Sturmian bounds for H₅⁴⁺ as a square pyramid

Nuclei 1–4 (charge 1) are at height z = 0, 2.8 from the z axis, at azimuths 0°, 90°, 180° and 270°; nucleus 5 (charge 1) is at (0,0,2.4). They are held fixed. An electron in ℝ³, at distances r₁, …, r₅ from them, has H = −½Δ − 1/r₁ − … − 1/r₅ in atomic units. We enclose its ground energy E.

Bounds are rounded outwards (lower ones down, upper ones up), and the ratios Mv/v up for E's lower bound and down for its upper one. Gaps and percentages of −E come from the printed bounds.

The point group C₄v makes the sites within {1–4} equivalent. The table gives the distances Rᵢⱼ, the potential of the other charges Zⱼ, and ⟨H⟩ (rounded up) in each nucleus's own 1s orbital. Distances, overlaps and matrices are shown rounded, but used unrounded.
site | to 1 | to 2 | to 3 | to 4 | to 5 | Σ Zⱼ/Rᵢⱼ | 1s energy
1 | 0 | 3.96 | 5.6 | 3.96 | 3.69 | 0.955 | −1.45
5 | 3.69 | 3.69 | 3.69 | 3.69 | 0 | 1.08 | −1.58
Site 5 gives E ≤ −1.58, and merging all 5 units of charge gives E ≥ −12.5.

In the inner product of −½Δ + k²/2, k/rᵢ = Σₙ Pᵢₙ/n, where Pᵢₙ projects on the n² Sturmians of shell n about site i (hydrogen orbitals, all with exponent k). So H ≥ −k²/2 exactly when K = Σ ZᵢPᵢₙ/n is at most k (Birman–Schwinger). Past shell N, replacing 1/n by 1/(N+1) raises K and gives a lower bound on E, while replacing it by 0 gives an upper bound. As Σₙ Pᵢₙ = 1, either leaves a finite matrix.

For N = 1, K ≤ 2.5 + ½Σ ZᵢPᵢ₁, and that sum's nonzero eigenvalues are those of Mᵢⱼ = S(Rᵢⱼ)Zⱼ, with the overlap S(R) = (1+kR)e^(−kR). For a positive v, the top one lies between the least and greatest (Mv)ᵢ/vᵢ (Collatz–Wielandt). At k = 3.05, S(3.69) = 0.00016 and the rest are under 0.0005. With v = 1 the greatest ratio is 1.001. So K ≤ 2.5 + 1.001/2 ≤ 3.05, and E ≥ −4.65125.
For the upper bound, K ≥ Σ ZᵢPᵢ₁. At k = 1.18, S(3.69) = 0.069, S(3.96) = 0.053 and S(5.6) = 0.010. Here are M, with its columns summed over equivalent sites, and a v:
M | 1–4 | 5 | v | Mv/v
1 | 1.116 | 0.069 | 1 | 1.185
5 | 0.276 | 1 | 1 | 1.275
So K reaches 1.185 ≥ 1.18, and E ≤ −0.6962.

More shells, with k tuned, give these bounds in interval arithmetic. Only functions invariant under C₄v are needed, as the ground state is positive.
N | functions | tail 5/(N+1) | lower | upper | gap/(−E) | time
1 | 2 | 5/2 | −4.51 | −0.71 | 224% | 50 ms
2 | 7 | 5/3 | −2.73 | −0.95 | 105% | 50 ms
3 | 16 | 5/4 | −2.05 | −1.28 | 45% | 50 ms
4 | 30 | 1 | −1.81 | −1.52 | 17% | 50 ms
6 | 80 | 5/7 | −1.720 | −1.664 | 3.3% | 70 ms
8 | 166 | 5/9 | −1.705 | −1.679 | 1.5% | 0.1 s
12 | 488 | 5/13 | −1.6978 | −1.6903 | 0.44% | 0.5 s
16 | 1076 | 5/17 | −1.6961 | −1.6925 | 0.21% | 2.6 s
19 | 1740 | 1/4 | −1.6956 | −1.6933 | 0.14% | 7.5 s
From N = 12 to 19 the gap falls like N^−2.6. The upper bound passes site 5's −1.58 by N = 6. An uncertified Ritz calculation in 251 Gaussians gives −1.6947.

A cut only misprices the weight beyond it. Here, uncertified, are the N = 19 trial state's weights ⟨Pᵢₙ⟩ in percent, the Gaussians' ⟨1/rᵢ⟩ = −∂E/∂Zᵢ, and the same derivative of the N = 2 lower bound.
site | n=1 | 2 | 3 | 4 | 5 | 6 | n>6 | ⟨1/rᵢ⟩ | at N=2
1 | 6.7 | 9.8 | 20.0 | 29.4 | 20.4 | 4.9 | 8.8 | 0.352 | 1.01
5 | 35.1 | 25.1 | 19.6 | 11.9 | 3.6 | 1.5 | 3.2 | 0.656 | 1.34
So ⟨−½Δ⟩ ≈ −1.695 + 4×0.352 + 0.656 ≈ 0.37. Cutting only some sites from 12 shells to 2 drops the lower bound from −1.698 to −2.723 for {1–4} (61% of −E) and −1.747 for {5} (2.9%).

Changing the charge of {1–4}, at N = 12:
charge | E
0.25 | [−0.7770, −0.7724]
0.5 | [−1.0641, −1.0577]
0.75 | [−1.3666, −1.3601]
1 | [−1.6978, −1.6903]
1.25 | [−2.084, −2.065]
1.5 | [−2.553, −2.498]
E is concave in it, with slope −4⟨1/r₁⟩. So the chords from 1 to 0.75 and 1.25 prove 0.32 ≤ ⟨1/r₁⟩ ≤ 0.394.